Weighted cluster bounds for the pair-hopping model on the stacked honeycomb lattice at n = 1

Spin-½ electrons move on an infinite three-dimensional lattice with sites A and B in each cell. Each cell's bonds, with the far end's cell offset in brackets, are of two types:
  α: A–B, B–A(1,0,0), B–A(0,1,0)
  β (between layers): A–A(0,0,1), B–B(0,0,1)
Each site has five bonds.

  H = Σ_bonds [−t T_ij − W P_ij] + Σ_sites (U/2) q_i²,

with T_ij = Σ_σ (c†_iσ c_jσ + h.c.), q_i = n_i − 1 and P_ij = c†_i↑ c†_i↓ c_j↓ c_j↑ + h.c. Here t = 1, W = −2 and U = 2. There is n = 1 electron per site, and e is the ground-state energy per site. How well do clusters of 2 to 8 sites bound e from below?

Bounds are rounded outwards (lower ones down, upper ones up), and a tiny safety margin can shift even round values. Unless stated otherwise, gaps and percentages come from the printed numbers.

Single bonds. Sharing each site's terms equally among its bonds writes H as a sum of two-site operators h.
  α, 3 per cell: h = −T_12 + 2 P_12 + 0.2(q_1² + q_2²). Its covalent and even ionic singlets form [[0, −2], [−2, 2.4]]. With N = 0 to 4 electrons the lowest levels are 0.4, −0.8, −1.6, −0.8 and 0.4.
  β, 2 per cell: the same h as α.
The minima add, so e ≥ [3 × (−1.6) + 2 × (−1.6)]/2 = −4.0000.

Upper bounds come from trial states. Uncorrelated sites, filled at random so as to minimize just the on-site terms, have energy 0. A Hartree–Fock state in a doubled cell (local spins up to 0.23, hardly any net spin) gives e ≤ −1.0260. Separate rods holding 7/10 of the bonds, in matrix-product states of bond dimension 120, give e ≤ −1.0425. A gap is the distance from a lower bound to −1.0425, relative to the energy 1.0425 gained over the uncorrelated sites.

Anderson's clusters. Averaging a ground state over the lattice's symmetries keeps its energy and gives equivalent terms equal means. All sites are equivalent. So if a cluster operator h has the same total coefficient, for each type of term, as one cell of H, then 2e = ⟨h⟩, which is at least the lowest level λ of h over all sectors of particle number and Sᶻ. Particle–hole symmetry makes a chemical potential unnecessary. A cluster's means refer to the lowest state of h, or to a mixture if there are several. The table gives the lower bound on e when each total is shared equally, and when the shares are optimized. Sites are named by position, so B100 is site B of cell (1,0,0).
row | sites | shape | bonds | largest sector | equal weights | optimized | gap | seconds
(a) | A000 B000 A001 | path | 1α 1β | 9 | −2.8575 | −2.8461 | 173% | <0.1
(b) | A000 B000 A001 B001 | 4-ring | 2α 2β | 36 | −2.6461 | −2.6461 | 154% | <0.1
(c) | A000 A001 B001 A002 | star | 1α 2β | 36 | −2.7820 | −2.5973 | 149% | 0.1
(d) | A000 B000 A001 B001 A002 | 4-ring, one dangling site | 2α 3β | 100 | −2.6157 | −2.4941 | 139% | 0.3
(e) | B000 A001 B001 B002 A011 | star | 2α 2β | 100 | −2.2867 | −2.2767 | 118% | 0.1
(f) | A000 B000 A001 B001 A002 B002 | two 4-rings | 3α 4β | 400 | −2.5072 | −2.4468 | 135% | 0.3
(g) | B000 A001 B001 B002 A011 A101 | star | 3α 2β | 400 | −2.1803 | −2.1623 | 107% | 0.2
(h) | A000 B000 A001 B001 A002 B002 A011 | two 4-rings, one dangling site | 4α 4β | 1225 | −2.3035 | −2.1733 | 108% | 1
(i) | A000 B000 A001 B001 B002 A011 A101 | 4-ring, three dangling sites | 4α 3β | 1225 | −2.1922 | −2.1045 | 102% | 1
(j) | A000 B000 A001 B001 A010 A011 A100 A101 | three 4-rings | 6α 4β | 4900 | −2.2364 | −2.1406 | 105% | 4
(k) | A000 B000 A001 B001 A002 B002 A011 A101 | two 4-rings, two dangling sites | 5α 4β | 4900 | −2.2078 | −2.0862 | 100% | 5
With equal weights (f), (h), (i), (j) and (k) each lose to some smaller cluster. Optimized, (g) with 6 sites beats every equal-weight row. At equal size, optimized (c) beats (b), (e) beats (d), (g) beats (f), (i) beats (h) and (k) beats (j) despite having fewer bonds.

Number the sites as listed, from 1. Row (a) has bonds α 12, β 13. Its optimized weights round to
  h = −3 T_12 − 2 T_13 + 6 P_12 + 4 P_13 − 0.16 q_1² + 1.58 q_2² + 0.58 q_3².
With 0, 1, 2, … electrons the lowest levels are about 2.00, −2.27, −5.692, −5.693, −5.692, −2.27, 2.00. The proved minimum gives e ≥ −5.6931/2 ≥ −2.8466. A separate certificate, not shown, has less rounded coefficients, and its own minimum over all particle numbers gives −2.8461.

Row (e) has bonds α 23 35, β 13 34. Its optimized weights round to
  h = −3(T_23 + T_35)/2 − 2(T_13 + T_34)/2 + 6(P_23 + P_35)/2 + 4(P_13 + P_34)/2 + 0.42(q_1² + q_4²)/2 + 0.62(q_2² + q_5²)/2 + 0.96 q_3².
The levels are about 2.00, −1.19, −3.99, −3.94, −4.553, −4.43, −4.553, −3.94, −3.99, −1.19, 2.00. The proved minimum gives e ≥ −4.5534/2 = −2.2767.

Row (g) has bonds α 23 35 36, β 13 34. Its optimized weights round to
  h = −3(T_23 + T_35 + T_36)/3 − 2(T_13 + T_34)/2 + 6(P_23 + P_35 + P_36)/3 + 4(P_13 + P_34)/2 + 0.32(q_1² + q_4²)/2 + 0.49(q_2² + q_5² + q_6²)/3 + 1.19 q_3².
The levels are about 2.00, −0.97, −3.48, −3.37, −4.18, −4.08, −4.325, −4.08, −4.18, −3.37, −3.48, −0.97, 2.00. The proved minimum gives e ≥ −4.3246/2 = −2.1623.

Row (k) has bonds α 12 34 47 48 56, β 13 24 35 46. In its certificate, h is the sum over rows of the coefficient times the average of the operators.
operators | equal share | mean at equal shares (uncertified) | optimized coefficient, rounded
T_ij on α bonds, total −3:
  T_12, T_56 | 2/5 | 0.39 | −0.14
  T_34 | 1/5 | 0.49 | −1.03
  T_47, T_48 | 2/5 | 0.60 | −1.83
T_ij on β bonds, total −2:
  T_13, T_35 | 1/2 | 0.45 | −0.2
  T_24, T_46 | 1/2 | 0.47 | −1.8
q_i², total 2:
  q_1², q_5² | 1/4 | 0.82 | 0.34
  q_2², q_6² | 1/4 | 0.81 | 0.34
  q_3² | 1/8 | 0.76 | 0.31
  q_4² | 1/8 | 0.74 | 0.73
  q_7², q_8² | 1/4 | 0.64 | 0.28
P_ij on α bonds, total 6:
  P_12, P_56 | 2/5 | −0.53 | 0.34
  P_34 | 1/5 | −0.29 | 2.09
  P_47, P_48 | 2/5 | −0.28 | 3.57
P_ij on β bonds, total 4:
  P_13, P_35 | 1/2 | −0.35 | 0.52
  P_24, P_46 | 1/2 | −0.27 | 3.48
The levels are about 2.00, −0.57, −2.97, −3.21, −3.73, −3.91, −4.08, −4.152, −4.175, −4.152, −4.08, −3.91, −3.73, −3.21, −2.97, −0.57, 2.00. The proved minimum gives e ≥ −4.1747/2 ≥ −2.0874. A separate certificate with less rounded coefficients gives −2.0862. Equal weights let ⟨P_47⟩ exceed ⟨P_12⟩ by 0.25, and the optimum brings both to about −0.33.

Reweighting (k) gains 0.1216, or 10% of its gap at equal weights. By the unrounded bounds of separate runs, reweighting only P_ij gives 28% of that gain, only q_i² gives 9% and only T_ij gives 6%. Reweighting all but P_ij gives 11%, all but q_i² gives 96% and all but T_ij gives 56%.

The gap 1.0437 of (k) splits among the terms of H by the difference of their uncertified means:
term | coefficient per site | mean in the bound | in the best trial state | part of the gap
T_ij on α bonds | −1.5 | 0.488 | 0.239 | 0.374
T_ij on β bonds | −1 | 0.488 | 0.462 | 0.026
q_i² | 1 | 0.762 | 0.726 | −0.036
P_ij on α bonds | 3 | −0.329 | −0.147 | 0.546
P_ij on β bonds | 2 | −0.320 | −0.253 | 0.134

Result: −2.0862 ≤ e ≤ −1.0425, a gap of 100%. The lower bound comes from the separate certificate for row (k). The best mean-field energy found, −1.0260, is too high by 0.0165 to 1.0602.